Weighted clusters for the spin-1/2 Heisenberg model on the frustrated bilayer square lattice, J = (1, 1, 0.5)

Spins 1/2 sit on the infinite frustrated bilayer square lattice. Its 2D cell has two sites (A1, A2), and A1(1,0) is A1 shifted by (1,0) cells. Each cell's nine bonds form three symmetry classes:
class 1, J₁ = 1: A1–A1(1,0), A1–A1(0,1), A2–A2(1,0), A2–A2(0,1) (in a layer, making separate nets)
class 2, J₂ = 1: A1–A2 (rungs, making dimers)
class 3, J₃ = 0.5: A1–A2(1,0), A1–A2(−1,0), A1–A2(0,1), A1–A2(0,−1) (diagonals between the layers, making separate nets)
H = Σ J Sᵢ·Sⱼ counts each bond once, with ħ = 1. Bound the ground-state energy per site, e.

Bounds are rounded outwards (lower ones down, upper ones up), and a tiny safety margin can shift even round values. Gaps and percentages come from the printed numbers.

Let c₁, c₂, c₃ be the means of ⟨S·S⟩ over each class. Then e = 2c₁ + 0.5 c₂ + c₃. Adding angular momenta shows 4c₁ ≥ −3/2 on a four-arm star (A1, A1(1,0), A1(−1,0), A1(0,1), A1(0,−1)), 4c₁ + 4c₃ ≥ −5/2 on an eight-arm star and c₁ + c₂ + c₃ ≥ −3/4 on a triangle (A1, A2, A2(1,0)). Multiplying by 0.25, 0.125 and 0.5 and summing gives e ≥ −1.0625.

Any state bounds e from above. These repeat a unit along the given cell vectors, perhaps with commuting or disjoint gates on top, so that interval arithmetic can evaluate them on the infinite lattice.
optimized unit | repeated by | e ≤
four unentangled spins | (1,1) (1,−1) | −0.625 + 10⁻⁶
four spins with 18 commuting gates exp(−iθSᶻSᶻ), one a bond, in local axes | (1,1) (1,−1) | −0.7451
one 16-site cluster | (2,2) (2,−2) | −0.7097
one 16-site cluster joined by four 4-site gates | (2,2) (2,−2) | −0.7563

For Anderson's cluster bound, spread one cell's total couplings, 4 for c₁, 1 for c₂ and 2 for c₃, over the matching terms in a cluster, to make an operator W. Averaged over its symmetry copies, ⟨W⟩ = 2e in the ground state, so e ≥ λ/2 for its lowest eigenvalue λ. The weights can be tuned, and other terms added with weights that cancel over equivalent places, since neither changes that average. These are six of 50 clusters tried with tuned weights, each the best trade-off of bound and simplicity in its size range, except III, picked as a weaker contrast:
I, a class-1 square with one of its 20 neighbours: A1, A1(1,0), A1(1,1), A1(0,1), A2(0,1)
II, A1 with seven of its nine neighbours: A1, A1(−1,0), A2, A2(−1,0), A1(1,0), A2(1,0), A1(0,1), A1(0,−1)
III, a class-1 square with four of its 20 neighbours: A1, A1(1,0), A1(1,1), A1(0,1), A2, A2(1,0), A2(0,1), A2(1,1)
IV, a class-2 bond with its eight neighbours: A1, A2, A1(1,0), A1(−1,0), A1(0,1), A1(0,−1), A2(1,0), A2(−1,0), A2(0,1), A2(0,−1)
V, A1 with eight of its nine neighbours and four further sites: A1, A1(1,0), A1(−1,0), A1(0,1), A1(0,−1), A2(1,0), A2(−1,0), A2(0,1), A2(0,−1), A1(1,1), A1(1,−1), A1(−1,1), A1(−1,−1)
VI, a tetrahedron with its twelve neighbours: A1, A2, A1(1,0), A2(1,0), A1(−1,0), A2(−1,0), A1(2,0), A2(2,0), A1(0,1), A1(0,−1), A2(0,1), A2(0,−1), A1(1,1), A1(1,−1), A2(1,1), A2(1,−1)

The table has certified lower bounds on e, with the number of free weights in brackets. The gap is from a row's best bound to the best trial state's energy, relative to that energy's magnitude, 0.7563.
cluster | sites | bonds by class | equal weights | tuned weights | added pair terms | added four-site terms | gap | seconds
I | 5 | 4+1+2 | −1.1251 | −1.1251 (1) | −1.1251 (2) | none free | 49% | <0.1
II | 8 | 6+3+6 | −0.9127 | −0.8751 (5) | −0.8751 (7) | −0.8751 (26) | 16% | 0.3
III | 8 | 8+4+8 | −1.0578 | none free | none free | none free | 40% | 0.1
IV | 10 | 8+5+8 | −0.8396 | −0.8353 (1) | none free | none free | 10% | 0.5
V | 13 | 12+4+12 | −0.9268 | −0.8354 (2) | −0.8340 (6) | −0.8339 (42) | 10% | 5
VI | 16 | 18+8+18 | −0.8921 | −0.8344 (8) | −0.8344 (14) | not run | 10% | 14
On V, tuned weights close 54% of the gap from −0.9268, added pair terms 0.82% and added four-site terms 0.059%.

Number the sites of IV from 1 to 10. Each row's terms share its weight evenly.
for | terms | equal weight | mean in a ground state of that W | tuned weight
c₁ | 1–3, 1–4, 1–5, 1–6, 2–7, 2–8, 2–9, 2–10 | 4 | −0.355 | 4
c₂ | 1–2 | 0.2 | 0.215 | −0.195
c₂ | 3–7, 4–8, 5–9, 6–10 | 0.8 | 0.241 | 1.195
c₃ | 1–7, 1–8, 1–9, 1–10, 2–3, 2–4, 2–5, 2–6 | 2 | −0.247 | 2
Equal weights let c₂ be 0.215 on 1–2 but 0.241 on the equivalent 3–7. Tuning gives these two terms the weights −0.20 and 0.30, and both means become 0.219 in a mixture of the tuned W's lowest states. For total Sᶻ = 1, 2, 3, 4, 5, W's lowest levels are −1.6705, −1.6705, −1.6705, −0.1250, 1.7500, and no other sector goes below the least of them. With these rounded weights, interval Cholesky factorization proves W ≥ −1.6705, so e ≥ −0.8353.

The best lower bound is the table's entry for V with added four-site terms, whose certificate isn't printed. So −0.8339 ≤ e ≤ −0.7563, which is 0.1313 to 0.2089 below the unentangled state's −0.625. Diagonalizing 20 sites with periods (3,−1) (1,3) gives an uncertified −0.8171.
uncertified mean | optimum of cluster V | best trial state | difference × coefficient in e
c₁ | −0.3454 | −0.3214 | 0.0480
c₂ | 0.2302 | 0.2139 | −0.0082
c₃ | −0.2582 | −0.2205 | 0.0377
The last column adds up to 0.0775, which differs from cluster V's gap of 0.0776 owing to rounding.

Retuning cluster IV, without added terms, at other values of J₂ gives these bounds, beside its uncertified means:
J₂ | e ≥ | c₁ | c₂ | c₃
0.25 | −0.9217 | −0.34 | 0.24 | −0.27
0.5 | −0.8923 | −0.34 | 0.23 | −0.27
0.75 | −0.8633 | −0.34 | 0.23 | −0.26
1.25 | −0.8091 | −0.35 | 0.20 | −0.22
1.5 | −0.7880 | −0.36 | 0.12 | −0.16
2 | −0.8590 | −0.24 | −0.58 | 0.20
Used as a trial state at another J₂, the original ground state has energy e + (0.5 c₂)(J₂ − 1), which can't be below that row's bound. Since e ≤ −0.7563, J₂ = 1.5 gives c₂ ≥ (−0.7880 + 0.7563)/0.25 ≥ −0.127.